He₂³⁺ at a bond length of 25, lowest δg state: from a local energy fitted at a few configurations to a proof

An electron moves around two fixed nuclei on the z axis: A, of charge 2, at z = −12.5, and B, of charge 2, at z = 12.5. Its distances are a from A and b from B. E is the lowest level with angular momentum 2 about the z axis. In atomic units, without the constant Coulomb energy between A and B,
  H = −∇²/2 + V, with V = −2/a − 2/b.
A large variational calculation gives E ≈ −0.301513 (computed), and the continuum for this symmetry starts at 0. The task is to prove a lower bound without a basis set.

The configurations are |a − b| ≤ 25 ≤ a + b. Let c = (a² + b² − 625)/(2ab), the cosine of the angle between the directions to A and B. The lowest state is unique and has no nodes beyond those that its symmetry forces, so it is χ times a function of a and b that is symmetric in a and b, where χ = (x + iy)². As ∇²χ = 0, ∇²(χf) = χΔf, where Δf = ∇²f + 2∇χ·∇f/χ. Then
  |∇a|² = 1, |∇b|² = 1, ∇a·∇b = c, Δa = 6/a, Δb = 6/b.

The local energy of φ = χ exp(−S) is
  W = Hφ/φ = V + ΔS/2 − |∇S|²/2.
For any state ψ of this form, integration by parts gives ⟨ψ|H − W|ψ⟩ = ∫|∇ψ − ψ∇φ/φ|²/2 ≥ 0, so E ≥ inf W (Barta's inequality). Here S must be finite inside the region. It may have cusps, but no kink across a surface, which would add a delta function to W. It is easy to choose the coefficients that maximize the lowest W on a sample of configurations, but that proves nothing, since the optimum tends to push W down wherever it is not sampled. So minimize W numerically to find a counterexample, a simple configuration where W is lower, add it to the sample, and optimize again. The coefficients are rounded one at a time, optimizing the rest again. Rounding can lower W a little. The final bound is a round number just below inf W, and its gap to E comes from the printed numbers. Where W can diverge, the constraint is that its leading coefficient is not negative. Limits are for ε → 0⁺.

Take S = α(a + b) + β(a − b)² + γ(a − b)⁴ + δ ln(10 + a + b), for which
  ∂S/∂a = α + 2β(a − b) + 4γ(a − b)³ + δ/(10 + a + b),
  ∂S/∂b = α − 2β(a − b) − 4γ(a − b)³ + δ/(10 + a + b),
  ΔS = 6α/a + 12β(a − b)/a + 24γ(a − b)³/a + 6α/b − 12β(a − b)/b − 24γ(a − b)³/b + 4β + 24γ(a − b)² − 4βc − 24γc(a − b)² + 6δ/(a(10 + a + b)) + 6δ/(b(10 + a + b)) − 2δ/(10 + a + b)² − 2δc/(10 + a + b)².
The last three terms of S were picked by scanning about 19 simple ones, with constants sized from the variational wave function. That scan already optimized S over all configurations, and proved E ≥ −0.3054 with
  S = 0.381(a + b) − 0.01022(a − b)² + 0.000003(a − b)⁴ − 1.3 ln(10 + a + b).
Here the coefficients are found again from a sample, and the known optimum's gap to E sets how finely to round, and when to stop.

Begin with a sample of typical configurations, drawn at random from the variational wave function and moved to the nearest points of a coarse grid:
  a = 25, b = 4 (on the side of B): W ≈ −0.58 + 0.87α − 24.62β − 18469γ + 0.021598δ − (1.0392α + 0.026647δ)² − (40.285β + 35531γ)²
  a = 26, b = 7 (on the side of B): W ≈ −0.36264 + 0.54396α − 10.451β − 5450.7γ + 0.011961δ − (1.129α + 0.026257δ)² − (32.362β + 23365γ)²
  a = 27, b = 6 (on the side of B): W ≈ −0.40741 + 0.61111α − 15.198β − 11401γ + 0.013437δ − (1.1967α + 0.02783δ)² − (31.651β + 27916γ)²
  a = 26, b = 3 (on the side of B): W ≈ −0.74359 + 1.1154α − 39.462β − 39146γ + 0.027689δ − (1.1767α + 0.030172δ)² − (36.085β + 38178γ)²
  a = 24, b = 3 (on the side of B): W ≈ −0.75 + 1.125α − 34.194β − 25652γ + 0.029878δ − (0.84984α + 0.022969δ)² − (47.476β + 41874γ)²

Round 1. The best coefficients for the sample are about δ = −41, γ = 0.000021, β = −0.02696 and α = 1.3323, and the lowest W in it is then −0.2897. That is above the computed E, so W must be lower somewhere else.
A counterexample is a = 25 + ε, b = ε (at B), where
  εW → 3α − 150β − 187500γ + 3δ/35 − 2.
With these coefficients that is −1.4, so W → −∞. Add it to the sample.

Round 2. The best coefficients for the sample are about δ = 2.7, γ = 0.0000045, β = −0.01206 and α = 0.268, and the lowest W in it is then −0.3038.
A counterexample is a = 25.3, b = 0.3 (on the axis, on the side of B), where
  W ≈ −6.74572 + 10.1186α − 494.071β − 617589γ + 0.282652δ − (1.41421α + 0.0397251δ)².
With these coefficients that is −0.3279. Add it to the sample.

Round 3. The best coefficients for the sample are about δ = 1.6, γ = 0.0000042, β = −0.01178 and α = 0.2963, and the lowest W in it is then −0.3040.
A counterexample is a = 21, b = 4 (between A and B, on the side of B), where
  W ≈ −0.59524 + 0.89286α − 16.643β − 4995.6γ + 0.02551δ − (48.083β + 27792γ)².
With these coefficients that is −0.3170. Add it to the sample.

Round 4. The best coefficients for the sample are about δ = 2, γ = 0.0000039, β = −0.01129 and α = 0.2915, and the lowest W in it is then −0.3043.
A counterexample is a = 26, b = 1 (on the axis, on the side of B), where
  W ≈ −2.0769 + 3.1154α − 144.23β − 180290γ + 0.082739δ − (1.4142α + 0.038222δ)².
With these coefficients that is −0.3169. Add it to the sample.

Round 5. The best coefficients for the sample are about δ = −0.3, γ = 0.00000327, β = −0.0106 and α = 0.3514, and the lowest W in it is then −0.3045.
A counterexample is a = 22, b = 3 (between A and B, on the side of B), where
  W ≈ −0.75758 + 1.1364α − 28.818β − 15031γ + 0.032468δ − (53.74β + 38800γ)².
With these coefficients that is −0.3077. Add it to the sample.

Round 6. The best coefficients for the sample are about δ = 1, γ = 0.0000035, β = −0.01087 and α = 0.3182, and the lowest W in it is then −0.3046.
A counterexample is a = 23.2, b = 4.8 (on the side of B), where
  W ≈ −0.5029 + 0.7543α − 15.67β − 7127γ + 0.01936δ − (0.8449α + 0.02223δ)² − (41.73β + 28260γ)².
With these coefficients that is −0.3087. Add it to the sample.

Round 7. The best coefficients for the sample are about δ = −0.94, γ = 0.0000029, β = −0.0101 and α = 0.3707, and the lowest W in it is then −0.3047.
A counterexample is a = 24.5, b = 4.5 (on the side of B), where
  W ≈ −0.52608 + 0.78912α − 19.728β − 12517γ + 0.01959δ − (0.98974α + 0.025378δ)² − (40.406β + 32325γ)².
With these coefficients that is −0.3055. Add it to the sample.

Round 8. The best coefficients for the sample are about δ = −1.4, γ = 0.0000028, β = −0.00996 and α = 0.3837, and the lowest W in it is then −0.3051.
A counterexample is a = 30, b = 5 (on the axis, on the side of B), where
  W = −2α² − 4αδ/45 − 2δ²/2025 + 0.7α − 25β − 31250γ + 59δ/4050 − 7/15.
With these coefficients that is −0.3056. Add it to the sample.

Round 9. The best coefficients for the sample are about δ = −1.4, γ = 0.0000029, β = −0.0101 and α = 0.3834, and the lowest W in it is then −0.3051.
No configuration is much lower now. With S = 0.3834(a + b) − 0.0101(a − b)² + 0.0000029(a − b)⁴ − 1.4 ln(10 + a + b), the inequality W ≥ −0.3055, with its denominators cleared, was verified rigorously for all configurations by Bernstein subdivision. That proves E ≥ −0.3055, which leaves a gap of 0.0040 to the computed E. This bound is worse than the −0.3054 that the scan had already proved. Without rounding, the lowest W in the sample could reach −0.3051 (computed). So no coefficients can give more than about that, and the rest of the gap needs more terms.